Deep tunnelling of CD₃ in 1-bromo-1-chloroethane

The CD₃ group of 1-bromo-1-chloroethane (SMILES CC(Cl)Br) turns about its C–C bond. In cm⁻¹, on 2π-periodic functions,

H = −2.68 d²/dφ² + V, V = 1632(1 − cos 3φ)/2 + 13(1 − cos 6φ)/2.

V was fitted to MP2/def2-TZVP energies along a relaxed scan, and F = 2.68 comes from the reduced moment of inertia; the rounded numbers define H.

The ground state, of energy E₀, has period 2π/3. The lowest level whose state gains a phase exp(2πi/3) over that angle lies higher by δ. Bound δ without subtracting two energies. All claims are about this model, not about experiment.

Bounds on E₀, δ and the integrals M and R are rounded outwards (lower ones down, upper ones up), but the tabulated q± and ψ± to the nearest. Ratios, percentages and bounds on δ come from the printed numbers.

Put θ = 3φ, let ψ be the ground state, and write M = ∫ψ² dθ and R = ∫ψ⁻² dθ over one period. Write the other state as fψ, with f(θ + 2π) = exp(2πi/3)f(θ). Then δ = min 24.12∫ψ²|f′|²/∫ψ²|f|². Over any period f changes by √3|f|, so by Cauchy–Schwarz 3|f|² ≤ R∫ψ²|f′|², and δ ≥ 72.36/(MR). Since 4·13 < 1632, V rises all the way from θ = 0 to π, and ψ falls. Now try f = 1 + (exp(2πi/3) − 1)t, with t(θ) = R⁻¹∫₀^θ ψ⁻². It has |f|² = 1 − 3t(1 − t), and ψ²t ≤ θ/R up to π, so ∫ψ²|f|² ≥ M − 3π²/R and δ ≤ 72.36/(MR − 3π²).

A rough E₀ is enough. With c = cos θ, exp(4.05c) has local energy 433.3717 − 718.314c + 382.6283c² ≥ 96.2, which is Barta's lower bound. The state cos^16(θ/2) has ⟨c⟩ = 16/17 and energy 24.12·16²/124 + 1632/34 + 13·33/(17·18) ≈ 49.80 + 48.00 + 1.40. So 96.2 ≤ E₀ ≤ 99.2.

Start at the barrier top with ψ = 1, ψ′ = 0, and follow ψ″ = qψ, q = (V − E₀)/24.12, into the well. By Sturm's comparison a larger q makes ψ larger. On 8 steps of 22.5°, use q₊ = (max V − 96.2)/24.12 or q₋ = (min V − 99.2)/24.12, with values of ψ± at each step's end:

θ | V | q₋ | q₊ | ψ₋ | ψ₊
180° to 157.5° | 1632.0 to 1571.8 | 61.05 | 63.67 | 10.8 | 11.5
157.5° to 135° | 1571.8 to 1399.5 | 53.91 | 61.18 | 198 | 250
135° to 112.5° | 1399.5 to 1139.4 | 43.12 | 54.03 | 2770 | 4630
112.5° to 90° | 1139.4 to 829.0 | 30.26 | 43.25 | 26300 | 64800
90° to 67.5° | 829.0 to 514.8 | 17.23 | 30.38 | 156000 | 619000
67.5° to 45° | 514.8 to 245.5 | 6.066 | 17.36 | 532000 | 3680000
45° to 22.5° | 245.5 to 64.0 | −1.459 | 6.190 | 1010000 | 1.27×10⁷
22.5° to 0° | 64.0 to 0.0 | −4.113 | −1.334 | held | 2.42×10⁷

The first entries are cosh(7.814π/8) and cosh(7.980π/8). ψ₋ is held constant from the step on which it would turn down, since the true ψ keeps rising. Integrating exactly, M ≤ 2∫ψ₊² ≤ 3.40×10¹⁴ and R ≤ 2∫ψ₋⁻² ≤ 0.2560, which already proves δ ≥ 8.31×10⁻¹³ cm⁻¹. The table refines the steps, and its starred rows use 99.102 ≤ E₀ ≤ 99.103, from 15 plane waves and a Schur complement.

steps | M | R | δ | upper/lower | time
8 | [1.39×10¹², 3.40×10¹⁴] | [0.2506, 0.2560] | [8.31×10⁻¹³, 2.08×10⁻¹⁰] | 250 | 1 ms
20 | [8.11×10¹², 7.51×10¹³] | [0.2507, 0.2520] | [3.82×10⁻¹², 3.56×10⁻¹¹] | 9.3 | 3 ms
100 | [1.95×10¹³, 3.23×10¹³] | [0.25084, 0.25122] | [8.91×10⁻¹², 1.48×10⁻¹¹] | 1.66 | 8 ms
500 | [2.32×10¹³, 2.73×10¹³] | [0.25088, 0.25116] | [1.05×10⁻¹¹, 1.25×10⁻¹¹] | 1.19 | 40 ms
2500 | [2.40×10¹³, 2.63×10¹³] | [0.25089, 0.25115] | [1.09×10⁻¹¹, 1.21×10⁻¹¹] | 1.11 | 200 ms
2500* | [2.408×10¹³, 2.451×10¹³] | [0.2511312, 0.2511365] | [1.175×10⁻¹¹, 1.197×10⁻¹¹] | 1.019 | 200 ms
20000* | [2.4266×10¹³, 2.4320×10¹³] | [0.25113350, 0.25113423] | [1.1847×10⁻¹¹, 1.1874×10⁻¹¹] | 1.0023 | 1.5 s

At 2500 steps the rough E₀ accounts for 82% of ln(upper/lower). In the end E₀ is known to 0.001 cm⁻¹ and δ to 2.7×10⁻¹⁴, or 0.23% of itself; subtraction would need both levels to 16 digits (uncertified, it gives 1.1861×10⁻¹¹). Half a tunnelling period of the CD₃ group in 1-bromo-1-chloroethane is about 1.4 s. Mathieu's deep-well formula 144.72·√(2/π)·s^(3/4)·exp(−4√s), with s = 1632/24.12 ≈ 67.6617 and the term 13(1 − cos 6φ)/2 ignored, gives 1.40×10⁻¹¹, or 1.18 times the lower bound.

Gaps and ratios use the printed bounds unless stated. Intermediate decimals and uncertified values are each rounded from full precision. The final bounds are the row with 20000 steps, and the worked staircase is the first row.